The transverse-field Ising model on a ring of 7, at Γ = 2

With Pauli matrices on 7 sites, H = C − Γ Σ Xᵢ and C = Σ J ZᵢZⱼ over 7 bonds:
J = 1 on 1–2, 1–7, 2–3, 3–4, 4–5, 5–6, 6–7
Bound the lowest energy E₀.

Bounds are rounded outwards (lower ones down, upper ones up), and the values g(b) are rounded down before they are summed. Errors come from the printed bounds.

C is least, −5, in 14 configurations, such as {1,3,5} down, which frustrates 6–7. So −5 − 7×2 = −19 ≤ E₀ ≤ −14, the energy with every X = 1. Give each site half of its bonds' energy, of size at most ½Σ|J|. Xᵢ anticommutes with that, so E₀ ≥ −7×√(2² + 1²) ≥ −15.653.

No off-diagonal element is positive, so E₀ ≥ min Hψ/ψ over configurations, for any ψ > 0 (Barta). Take ψ = r^(C/2) with r = 0.793. If flipping site i raises C by 2bᵢ, then Hψ/ψ = Σ g(bᵢ) with g(b) = −b/2 − 2×0.793ᵇ, which is at least −2.258 at b = 2, −2 at 0, −2.181 at −2. The worst configuration at each value of C:
C | configurations | down spins of the worst | Hψ/ψ
−5 | 14 | {1,3,5} | 5g(2) + 2g(0) ≥ −15.29
−1 | 70 | {1,3} | 3g(2) + 2g(0) + 2g(−2) ≥ −15.136
3 | 42 | {1} | g(2) + 2g(0) + 4g(−2) ≥ −14.982
7 | 2 | {} | 7g(−2) ≥ −15.267
So Barta's bound is E₀ ≥ −15.29.

The eigenvector certifies −14.88647 ≤ E₀ ≤ −14.88646. It has mean X ≈ 0.94, and weight ≈ 0.33 on the 14 minima of C. Optimized Barta and Rayleigh bounds, with sizes counted after symmetry, and errors from that upper end relative to the 0.88646 that it gains below −14:
  log ψ ∝ C (1 parameter): −15.283 (45%) and −14.874 (1.4%)
  + ZᵢZⱼ at distance 2 (2 parameters): −14.939 (5.9%) and −14.88618 (0.032%)
  + all ZᵢZⱼ (3 parameters): −14.899 (1.4%) and −14.88644 (<0.01%)
Minimizing ⟨H⟩ subject only to ⟨O†O⟩ ≥ 0 needs no enumeration. It gives −14.917 (3.4%; 10 moments) with O spanned by 1 and single Paulis, −14.917 (3.4%; 15 moments) with bond ZZ too and −14.88686 (0.045%; 57 moments) with all bond strings.

The two simple lower bounds at other fields, each retuned, with wC shared out among the sites and the rest bounded by C's minimum:
Γ | w | anticommutation ≥ | r | Barta ≥ | E₀ ≤
0.25 | 0.25 | −6.23 | 0.38 | −5.69 | −5.60
1 | 1 | −9.90 | 0.658 | −9.17 | −8.76
3 | 1 | −22.14 | 0.8525 | −21.91 | −21.58
10 | 1 | −70.35 | 0.9517 | −70.29 | −70.17